Consistent marginals for a spin-½ Heisenberg strip with four sites, one triangle and one pentagon per cell

Each cell n ∈ ℤ has spins aₙ, bₙ, cₙ and dₙ of length ½ (ħ = 1), and

H = Σₙ [aₙ·bₙ + aₙ·cₙ + cₙ·bₙ₊₁ + bₙ·dₙ + dₙ·aₙ₊₁ + bₙ·aₙ₊₁].

Bound the ground-state energy per cell, e, by requiring a cluster's density matrix to look translation invariant.

Gaps and percentages come from the printed, rounded numbers, unless stated otherwise.

On the consecutive sites b₁, c₁, d₁, a₂, b₂, c₂, d₂ (written b₁…d₂), sharing each term equally among its copies gives

K = a₂·b₂ + a₂·c₂ + c₁·b₂ + (1/2) (b₁·d₁ + b₂·d₂) + d₁·a₂ + b₁·a₂,

whose translates add up to H. The sectors of K begin at −2.0810 for total spin ½ (14 multiplets), −1.995 for 3/2 (14), −1.074 for 5/2 (6) and 1.5 for 7/2 (1). The lowest is a root of 32λ⁴ + 80λ³ − 72λ − 29. So e ≥ −2.0810 (bounds are verified and rounded outwards). Averaged over translations, the true state has the same reduced density matrix (marginal) on b₁c₁d₁ and b₂c₂d₂, and minimizing ⟨K⟩ under that condition raises the bound to −2.0197. To see what matters, each row below requires one more operator to have the same mean on all its copies in the cluster. Each was picked for its gain and simplicity, from up to 13 tried at that step.

operator | copies' means in the previous optimal density matrix | e ≥ | part of the full gain so far
bₙ·cₙ | −0.24, 0.19 | −2.0229 | 95%
bₙ·dₙ | −0.48, −0.31 | −2.0200 | 99.5%

The multipliers of these conditions add terms that cancel between translates. Rounded, they give the certificate

K′ = a₂·b₂ + a₂·c₂ + c₁·b₂ + 0.5 b₁·d₁ + 0.5 b₂·d₂ + d₁·a₂ + b₁·a₂ − 0.5 b₁·c₁ + 0.5 b₂·c₂.

The sectors of K′ begin at −2.02313 for total spin ½, −2.014 for 3/2, −1.065 for 5/2 and 1.5 for 7/2. So e ≥ −2.0232. The last row's −2.0200 uses the multipliers before rounding, and the full −2.0197 uses all the conditions, in separate certificates.

On a₁…d₂, equal shares give −2.113, and equal marginals on a₁…d₁ and a₂…d₂ give −1.928.

operator | copies' means in the previous optimal density matrix | e ≥ | part of the full gain so far | lost if only this row is dropped (from unrounded values)
aₙ·bₙ | −0.70, −0.13 | −2.017 | 52% | 71%
bₙ·dₙ | 0.23, −0.47 | −1.949 | 89% | 39%
bₙ·cₙ | 0.08, 0.18 | −1.936 | 96% | 5%
(aₙ·bₙ)(cₙ·dₙ) | 0.137, 0.196 | −1.929 | 99.5% | 4%

Rounded, the multipliers of these conditions give

K″ = 0.05 a₁·b₁ + 0.95 a₂·b₂ + 0.5 a₁·c₁ + 0.5 a₂·c₂ + c₁·b₂ + 0.65 b₁·d₁ + 0.35 b₂·d₂ + d₁·a₂ + b₁·a₂ − 0.2 b₁·c₁ + 0.2 b₂·c₂ − 0.2 (a₁·b₁)(c₁·d₁) + 0.2 (a₂·b₂)(c₂·d₂).

The lowest sectors of K″ begin at −1.9302 for total spin 0, −1.9297 for 1 and −1.784 for 2. So e ≥ −1.931. The last row's −1.929 uses the multipliers before rounding, and the full −1.928 uses all the conditions, in separate certificates.

Matrix-product states of bond dimension χ give e ≤ −1.496 (χ = 2), −1.767 (χ = 4), −1.812 (χ = 8), −1.821 (χ = 16) and −1.824 (χ = 32). The best product state found has −1.053, so the correlation energy is about 0.771. The table's three lower bounds impose no condition, equal means for the terms of H, and equal marginals. The gap from the third to −1.824 is given relative to the correlation energy.

best cluster tried of each length | states | no condition | terms of H | marginals | gap | time
a₁…b₂ | 64 | −2.140 | −2.140 | −2.140 | 41% | 0.09 s
b₁…d₂ | 128 | −2.0810 | −2.064 | −2.0197 | 25% | 0.05 s
a₁…d₂ | 256 | −2.113 | −1.947 | −1.928 | 13% | 0.1 s
a₁…a₃ | 512 | −2.137 | −1.901 | −1.881 | 7.4% | 0.2 s
d₁…a₄ | 1024 | −2.157 | −1.879 | −1.857 | 4.3% | 0.3 s
d₁…b₄ | 2048 | −2.025 | −1.864 | −1.844 | 2.6% | 1 s
d₁…c₄ | 4096 | −2.018 | −1.863 | −1.837 | 1.7% | 6 s

Hence −1.837 ≤ e ≤ −1.824. The lower bound comes from the marginals on d₁…c₄, by a separate certificate that is not printed. On d₁…c₄, operators outside H close 67% of the gap left at −1.863.

uncertified mean | optimum on 7 spins | on 12 | trial state
aₙ·bₙ | −0.158 | −0.318 | −0.335
aₙ·cₙ | −0.585 | −0.433 | −0.421
cₙ·bₙ₊₁ | −0.615 | −0.428 | −0.421
bₙ·dₙ | −0.311 | −0.377 | −0.360
dₙ·aₙ₊₁ | −0.231 | −0.365 | −0.360
bₙ·aₙ₊₁ | −0.118 | 0.085 | 0.073
bₙ·cₙ | 0.117 | 0.156 | 0.162

The optimum has entropy 1.18 bits on b₁…d₂ but 2.45 on b₁c₁d₁, a drop that no translation-invariant state can have. On d₁…c₄ the drop is 0.51 bits.